Bazley against Temple for (π⁻, μ⁻, ¹¹B)

With rounded mass ratios and Coulomb forces alone, (π⁻, μ⁻, ¹¹B) has masses 4/3, 1 and 97 and charges −1, −1 and 5. In the 3D continuum (ħ = 1),
H = 3p₁²/8 + p₂²/2 + p₃²/194 + 1/r₁₂ − 5/r₁₃ − 5/r₂₃.
E is the bottom of the spectrum at zero total momentum.

Final and intermediate bounds are rounded outwards (lower ones down, upper ones up), with the masses around a fixed centre rounded up. Gaps come from the printed bounds.

1. Bazley's projection. Since p₃² = (p₁ + p₂)² = p₁²/3 − p₂²/2 + (3/2)((2/3)p₁ + p₂)², the kinetic energy is at least that of masses 1.33 and 1.01 around a fixed centre. Without 1/r₁₂ the ground state is exp(−6.65r₁₃ − 5.05r₂₃), at −133/8 − 101/8 = −117/4, and the next level is 303/32 higher. That alone gives E ≥ −29.25. The bare ground state has ⟨r₁₂⟩ = 3/13.3 + 3/10.1 − (3·6.65² + 7·6.65·5.05 + 3·5.05²)/(2·11.7³) ≤ 0.3840, so by Cauchy–Schwarz 1/r₁₂ is at least 1/0.3840 times its projector. That lifts this one state and leaves the next level where it is.
E ≥ −117/4 + min(1/0.3840, 303/32) = −1279/48 ≥ −26.646. It also shows that H's second level is at least −19.782.

2. Unscreened exponents. For ψ = exp(−6.58r₁₃ − 4.95r₂₃),
Hψ/ψ = −11188709/388000 + 11/(3880r₁₃) + 1/(970r₂₃) + 1/r₁₂ − (32571/97000)·cos θ, with θ the angle at 3.
1/r₁₃ has mean and standard deviation 6.58, and 1/r₂₃ has 4.95; cos θ has mean 0 and variance 1/3. These are independent. Particle 2's cloud has the potential 1/r − (4.95 + 1/r)e^(−9.9r), and ⟨1/r₁₂²⟩ = ∫k dk/((1 + k²/173.1856)(1 + k²/98.01))².
⟨1/r₁₂⟩ = 6.58·4.95·(6.58² + 3·6.58·4.95 + 4.95²)/11.53³ ≈ 3.51700
⟨1/r₁₂²⟩ = 2·32.571²·67.7989/18.7939² − 8·32.571⁴·ln(6.58/4.95)/18.7939³ ≈ 21.1947, so Var(1/r₁₂) ≈ 8.8254
⟨1/(r₁₂r₁₃)⟩ = 6.58²·4.95·16.48/11.53² ≈ 26.5678, so their covariance is about 3.4259
⟨1/(r₁₂r₂₃)⟩ = 4.95²·6.58·18.11/11.53² ≈ 21.9632, so their covariance is about 4.5541
⟨cos θ/r₁₂⟩ = 32.571²/11.53³ ≈ 0.69211
H's mean is −11188709/388000 + (11/3880)·6.58 + (1/970)·4.95 + 3.51700, between −25.297 and −25.296, so E ≤ −25.296. Its variance, about ((11/3880)·6.58)² + ((1/970)·4.95)² + (32571/97000)²/3 + 8.8254 + (11/1940)·3.4259 + (1/485)·4.5541 − (32571/48500)·0.69211, is at most 8.428.
Temple's inequality, mean − variance/(second level − mean), gives E ≥ −25.297 − 8.428/(25.296 − 19.782) ≥ −26.826.

3. Screened exponents. For ψ = exp(−6.3r₁₃ − 4.5r₂₃),
Hψ/ψ = −392931/15520 − 163/(776r₁₃) − 44/(97r₂₃) + 1/r₁₂ − (567/1940)·cos θ.
1/r₁₃ has mean and standard deviation 6.3, and 1/r₂₃ has 4.5.
⟨1/r₁₂⟩ = 6.3·4.5·(6.3² + 3·6.3·4.5 + 4.5²)/10.8³ ≈ 3.26302
⟨1/r₁₂²⟩ = 2·28.35²·59.94/19.44² − 8·28.35⁴·ln(6.3/4.5)/19.44³ ≈ 18.2725, so Var(1/r₁₂) ≈ 7.6252
⟨1/(r₁₂r₁₃)⟩ = 6.3²·4.5·15.3/10.8² ≈ 23.4281, so their covariance is about 2.8711
⟨1/(r₁₂r₂₃)⟩ = 4.5²·6.3·17.1/10.8² ≈ 18.7031, so their covariance is about 4.0195
⟨cos θ/r₁₂⟩ = 28.35²/10.8³ ≈ 0.63802
H's mean is −392931/15520 − (163/776)·6.3 − (44/97)·4.5 + 3.26302, between −25.420 and −25.419, so E ≤ −25.419. Its variance, about ((163/776)·6.3)² + ((44/97)·4.5)² + (567/1940)²/3 + 7.6252 − (163/388)·2.8711 − (88/97)·4.0195 − (567/970)·0.63802, is at most 8.346.
Temple's inequality gives E ≥ −25.420 − 8.346/(25.419 − 19.782) ≥ −26.901.

4. Retuned exponents, aimed at Temple's bound. For ψ = exp(−6.5r₁₃ − 4.74r₂₃),
Hψ/ψ = −53177623/1940000 − 45/(776r₁₃) − 512/(2425r₂₃) + 1/r₁₂ − (3081/9700)·cos θ.
1/r₁₃ has mean and standard deviation 6.5, and 1/r₂₃ has 4.74.
⟨1/r₁₂⟩ = 6.5·4.74·(6.5² + 3·6.5·4.74 + 4.74²)/11.24³ ≈ 3.409577
⟨1/r₁₂²⟩ = 2·30.81²·64.7176/19.7824² − 8·30.81⁴·ln(6.5/4.74)/19.7824³ ≈ 19.93779, so Var(1/r₁₂) ≈ 8.3126
⟨1/(r₁₂r₁₃)⟩ = 6.5²·4.74·15.98/11.24² ≈ 25.33082, so their covariance is about 3.1686
⟨1/(r₁₂r₂₃)⟩ = 4.74²·6.5·17.74/11.24² ≈ 20.50648, so their covariance is about 4.3451
⟨cos θ/r₁₂⟩ = 30.81²/11.24³ ≈ 0.66847
H's mean is −53177623/1940000 − (45/776)·6.5 − (512/2425)·4.74 + 3.409577, between −25.380 and −25.379, so E ≤ −25.379. Its variance, about ((45/776)·6.5)² + ((512/2425)·4.74)² + (3081/9700)²/3 + 8.3126 − (45/388)·3.1686 − (1024/2425)·4.3451 − (3081/4850)·0.66847, is at most 6.863.
Temple's inequality gives E ≥ −25.380 − 6.863/(25.379 − 19.782) ≥ −26.607.

Result: −26.607 ≤ E ≤ −25.419. Relative to the trial state's total binding, 25.419, the gaps are 15.1% (no repulsion), 4.8% (Bazley), 5.5% (Temple, unscreened exponents), 5.8% (Temple, screened exponents) and 4.7% (Temple, retuned exponents). A large basis gives −25.474 (uncertified), 1.133 above the lower bound and 0.055 below the upper. By Eckart's inequality, the ground state's weight in exp(−6.3r₁₃ − 4.5r₂₃) is at least (25.419 − 19.782)/(26.607 − 19.782) ≥ 0.82.